A waveguide of width 4 with three bulges

x | 0 | 2 | 5 | 9 | 13 | 19 | 20 | 21 | 25 | 27 | 33
ceiling | 4 | 2 | 1 | 4 | 0 | 4 | 2 | 2 | −2 | −5 | −5
floor | 0 | −1 | −2 | −2 | −3 | −2 | −3 | −4 | −5 | −7 | −9

Two hard walls run straight between these heights, and level beyond them. Bound the eigenvalues λₙ of −∇² below the continuum.

Bounds are rounded outwards (lower ones down, upper ones up), and all levels with the potential V are rounded down. Gaps and percentages come from the printed numbers, and those over 300% keep two significant digits.

The continuum's edge is π²/16 = 0.6168503. A cross-section of width w costs at least V = π²/w², so the lowest level of −f″ + Vf is a lower bound. Trial states f(x) times the local transverse ground state instead see W = V + (π²(a² + ab + b²)/3 + (a − b)²/4)/w², where a and b are the floor's and ceiling's slopes. So every level of −f″ + Wf is an upper bound (Born–Huang).

x | w | a, b | Ww²
0 to 2 | 4 to 3 | −1/2, −1 | 19π²/12 + 1/16 = 15.69
2 to 5 | 3 | −1/3, −1/3 | 10π²/9 = 10.97
5 to 9 | 3 to 6 | 0, 3/4 | 19π²/16 + 9/64 = 11.86
9 to 13 | 6 to 3 | −1/4, −1 | 23π²/16 + 9/64 = 14.33
13 to 19 | 3 to 6 | 1/6, 2/3 | 43π²/36 + 1/16 = 11.85
19 to 20 | 6 to 5 | −1, −2 | 10π²/3 + 1/4 = 33.15
20 to 21 | 5 to 6 | −1, 0 | 4π²/3 + 1/4 = 13.41
21 to 25 | 6 to 3 | −1/4, −1 | 23π²/16 + 9/64 = 14.33
25 to 27 | 3 to 2 | −1, −3/2 | 31π²/12 + 1/16 = 25.56
27 to 33 | 2 to 4 | −1/3, 0 | 28π²/27 + 1/36 = 10.26

At the energy edge − κ², the solution that decays on the left starts with f′/f = κ. By Sturm, a level lies lower exactly if f has a node or ends with f′/f < −κ. In unit steps, integrate with each step's least V at κ = 0.49, and with its largest W at κ = 0. The integration carries unrounded values.

to x | w there | least V | f′/f | largest W | f′/f
1 | 7/2 | 0.617 | 0.490 | 1.281 | 0.548
2 | 3 | 0.806 | 0.606 | 1.743 | 0.983
3 | 3 | 1.097 | 0.798 | 1.218 | 0.815
4 | 3 | 1.097 | 0.839 | 1.218 | 0.784
5 | 3 | 1.097 | 0.847 | 1.218 | 0.777
6 | 15/4 | 0.702 | 0.646 | 1.318 | 0.826
7 | 9/2 | 0.487 | 0.464 | 0.843 | 0.586
8 | 21/4 | 0.358 | 0.303 | 0.586 | 0.348
9 | 6 | 0.274 | 0.150 | 0.430 | 0.109
10 | 21/4 | 0.274 | 0.038 | 0.520 | 0.008
11 | 9/2 | 0.358 | 0.018 | 0.708 | 0.095
12 | 15/4 | 0.487 | 0.123 | 1.019 | 0.416
13 | 3 | 0.702 | 0.375 | 1.592 | 0.882
14 | 7/2 | 0.806 | 0.565 | 1.317 | 0.845
15 | 4 | 0.617 | 0.517 | 0.967 | 0.659
16 | 9/2 | 0.487 | 0.416 | 0.741 | 0.477
17 | 5 | 0.395 | 0.307 | 0.585 | 0.300
18 | 11/2 | 0.326 | 0.195 | 0.474 | 0.114
19 | 6 | 0.274 | 0.074 | 0.392 | −0.115
20 | 5 | 0.274 | −0.030 | 1.326 | 0.511
21 | 6 | 0.274 | −0.141 | 0.536 | 0.281
22 | 21/4 | 0.274 | −0.289 | 0.520 | 0.140
23 | 9/2 | 0.358 | −0.435 | 0.708 | 0.201
24 | 15/4 | 0.487 | −0.565 | 1.019 | 0.472
25 | 3 | 0.702 | −0.554 | 1.592 | 0.895
26 | 5/2 | 1.097 | 0.058 | 4.089 | 1.832
27 | 2 | 1.579 | 0.897 | 6.390 | 2.397
28 | 7/3 | 1.813 | 1.167 | 2.566 | 1.442
29 | 8/3 | 1.388 | 1.026 | 1.885 | 1.156
30 | 3 | 1.097 | 0.878 | 1.443 | 0.945
31 | 10/3 | 0.888 | 0.751 | 1.140 | 0.770
32 | 11/3 | 0.734 | 0.640 | 0.924 | 0.617
33 | 4 | 0.617 | 0.541 | 0.763 | 0.476

The first ends above −0.49 with no node, so no level is below 0.3767. The second fails to show binding. These and finer steps give these levels, where with V only the first is a bound:

step | levels with V | with W
1 | 0.3783, 0.4574 | unbound
1/4 | 0.4110, 0.4972 | unbound
1/32 | 0.4217, 0.5107 | unbound

Cutting off a lead 1.5 widths down with a Robin wall of coefficient κ leaves a tail that costs at least its threshold minus κ². So λₙ is at least the smaller of that and the cut region's n-th level, which finite elements bound by Lehmann–Goerisch. The same functions, with tails that decay at the rate κ, give upper bounds. Binding is the edge minus the upper bound.

n | κ | lower | upper | binding/edge | gap/binding
1 | 0.2715 | 0.543074 | 0.543096 | 12.0% | 0.030%
2 | 0.1536 | 0.593222 | 0.593225 | 3.83% | 0.013%

Neumann cuts at x = 0 and 33 leave level 3 at or above 0.7886, so exactly two levels lie below the edge. Of the binding energies of the first two, in steps of 1/32, V gives 265% and 450%, and W gives nothing and nothing.